Moment hierarchy for a compass-type model on the J₁–J₂ pyrochlore lattice, K = (−1, −0.2)

Spins 1/2 with Pauli matrices σ = (X, Y, Z) sit on the infinite J₁–J₂ pyrochlore lattice. Its 3D cell has four sites (A1 to A4), and A3(0,0,−1) is A3 shifted by (0,0,−1) cells. Each cell's 36 bonds form two symmetry classes:
class 1, K₁ = −1: x-bonds A1–A2, A1–A3(0,0,−1), A1–A4(0,1,0), A2–A3(0,0,−1), A2–A4(0,1,0), A3–A4(0,1,1); y-bonds A1–A2(−1,0,0), A1–A3, A1–A4, A2–A3(1,0,0), A2–A4(1,0,0), A3–A4 (first neighbours, making a connected net)
class 2, K₂ = −0.2: z-bonds A1–A2(0,−1,0), A1–A2(0,0,1), A1–A2(−1,1,0), A1–A2(−1,0,−1), A1–A3(1,0,0), A1–A3(0,1,0), A1–A3(−1,0,−1), A1–A3(0,−1,−1), A1–A4(1,0,0), A1–A4(0,0,−1), A1–A4(−1,1,0), A1–A4(0,1,1), A2–A3, A2–A3(0,1,0), A2–A3(1,0,−1), A2–A3(1,−1,−1), A2–A4, A2–A4(0,0,−1), A2–A4(1,1,0), A2–A4(1,1,1), A3–A4(0,1,0), A3–A4(0,0,1), A3–A4(−1,1,0), A3–A4(1,0,1) (second neighbours, making a connected net)
H = Σ K σᵞᵢσᵞⱼ counts each bond once. Here γ is the bond's own axis. Bound the ground-state energy per site, e.

Bounds and proved ranges are rounded outwards (lower ends down, upper ends up). Gaps and percentages come from the printed numbers.

Let k₁, k₂ be the means of ⟨σᵞσᵞ⟩ over each class. Then e = −3k₁ − 1.2 k₂. A symmetry that permutes the bonds' axes permutes X, Y and Z with them, by a rotation that includes time reversal if the permutation is odd. Squares give a first bound. Products are symmetrized, so that anticommuting strings cancel, and a string outside H is bounded by ±1.
Call A1 site 0 and A2, A3(0,0,−1), A4(0,1,0), A3, A4, A2(−1,0,0), A2(0,−1,0), A2(0,0,1), A3(1,0,0), A3(0,1,0), A4(1,0,0), A4(0,0,−1), A2(−1,1,0), A2(−1,0,−1), A3(−1,0,−1), A3(0,−1,−1), A4(−1,1,0), A4(0,1,1) sites 1 to 18, with T₁ = X₀X₁+X₀X₂+X₀X₃+Y₀Y₄+Y₀Y₅+Y₀Y₆ and T₂ = Z₀Z₇+Z₀Z₈+Z₀Z₉+Z₀Z₁₀+Z₀Z₁₁+Z₀Z₁₂+Z₀Z₁₃+Z₀Z₁₄+Z₀Z₁₅+Z₀Z₁₆+Z₀Z₁₇+Z₀Z₁₈. For V = −3.93 + T₁ + 0.15 T₂,
  0 ≤ V² = 15.4449 − 7.86 T₁ − 1.179 T₂ + T₁² + 0.3 T₁T₂ + 0.0225 T₂².
On average T₁ = 6k₁, T₂ = 12k₂, T₁² = 6 + 12k₁, T₁T₂ = 0 and T₂² ≤ 132 + 12k₂, so −35.16 k₁ − 13.878 k₂ ≥ −24.4149.
Multiplying by 0.08532 gives e ≥ −2.08308 + R, with the remainder R = −0.00015 k₁ − 0.01593 k₂ (rounded away from zero). Since k₁ ≤ 1 and k₂ ≤ 1, R ≥ −0.01608. So e ≥ −2.0992.

Any state bounds e from above. These repeat a unit along the given cell vectors, perhaps with commuting or disjoint gates on top, so that interval arithmetic can evaluate them on the infinite lattice.
optimized unit | repeated by | e ≤
four unentangled spins | (1,0,0) (0,1,0) (0,0,1) | −1.5 + 10⁻⁶
four spins with 36 commuting gates exp(−iθSᶻSᶻ), one a bond, in local axes | (1,0,0) (0,1,0) (0,0,1) | −1.7008
one 16-site cluster | (1,1,1) (1,−1,1) (1,−1,−1) | −1.6951
one 16-site cluster joined by four 4-site gates | (1,0,2) (1,0,0) (1,−2,0) | −1.6971

The matrix ⟨P†Q⟩ over any list of operators is positive semidefinite in every state. A ground state averaged over symmetries keeps its energy, so entries can be equated under translations and 48 point operations, and many vanish or coincide by spin symmetries and time reversal. Optimizing over the remaining entries, or moments, is a semidefinite program, whose dual certificate is verified in interval arithmetic. The list is centred on A1, with 1 included, and reach is the sum of an operator's sites' distances from the centre, in bonds. For example, with A1, A2, A3, A2(0,−1,0) as sites 0 to 3, the matrix's real part includes
P \ Q | X₀ | X₁ | iY₀Z₃ | iZ₀Y₂
X₀ | 1 | k₁ | −k₂ | k₁
X₁ | k₁ | 1 | 0 | 0
iY₀Z₃ | −k₂ | 0 | 1 | 0
iZ₀Y₂ | k₁ | 0 | 0 | 1

rung | operators added (how many) | moments | e ≥ | relative gap to −1.7008 | uncertified k₁, k₂ | seconds
1 | X, Y, Z to reach 1 (57); H's own bond strings to reach 1 (18) | 24 | −2.0106 | 18% | 0.53, 0.36 | <0.1
2 | X, Y, Z to reach 2 (309); H's own bond strings to reach 2 (66) | 247 | −2.0106 | 18% | 0.53, 0.36 | 0.2
3 | other Pauli strings on bonds to reach 1 (144) | 368 | −1.8624 | 9.5% | 0.58, 0.11 | 0.5
4 | other Pauli strings on bonds to reach 2 (528) | 1941 | −1.8588 | 9.3% | 0.58, 0.10 | 4

Starting from rung 3's −1.8624, each group of operators is either dropped or extended by one shell, and the extensions' gains were used to choose rung 4:
operators | e ≥ if dropped | next reach (how many) | moments | e ≥ if extended
X, Y, Z | −1.9338 | not run | – | –
H's own bond strings | −1.8624 | 3 (276) | 1423 | −1.8624
other Pauli strings on bonds | −2.0106 | 2 (528) | 1941 | −1.8588
Dropping other Pauli strings on bonds costs most, 0.1482 or 92% of that rung's gap. Of the extensions that were run, that of other Pauli strings on bonds gains most, 0.0036 or 2.2% of that rung's gap.

Rung 4 raises the −2.0992 worked out above to −1.8588, with a separate certificate that isn't printed. So −1.8588 ≤ e ≤ −1.7008, which is 0.2008 to 0.3588 below the unentangled state's −1.5. Minimizing and maximizing a mean under rung 3 and e ≤ −1.7008 bounds it too.
symmetry-averaged mean | rung 4, uncertified | best trial state | proved range
k₁ | 0.580 | 0.557 | 0.283 to 0.608
k₂ | 0.098 | 0.025 | −0.062 to 0.710

At other values of K₂, rung 3 and a state with commuting gates, its repeating unit and angles chosen afresh for each row, give these bounds, beside the rung's uncertified means:
K₂ | e ≥ | e ≤ | relative gap | k₁ | k₂
−0.8 | −4.8951 | −4.8864 | 0.18% | 0.07 | 0.98
−0.6 | −3.7324 | −3.7188 | 0.37% | 0.10 | 0.96
−0.4 | −2.6185 | −2.5881 | 1.2% | 0.17 | 0.88
0 | −1.8229 | −1.6862 | 8.1% | 0.61 | 0.00
0.2 | −1.8501 | −1.7002 | 8.8% | 0.60 | −0.05
0.6 | −2.2250 | −1.8806 | 18% | 0.36 | −0.32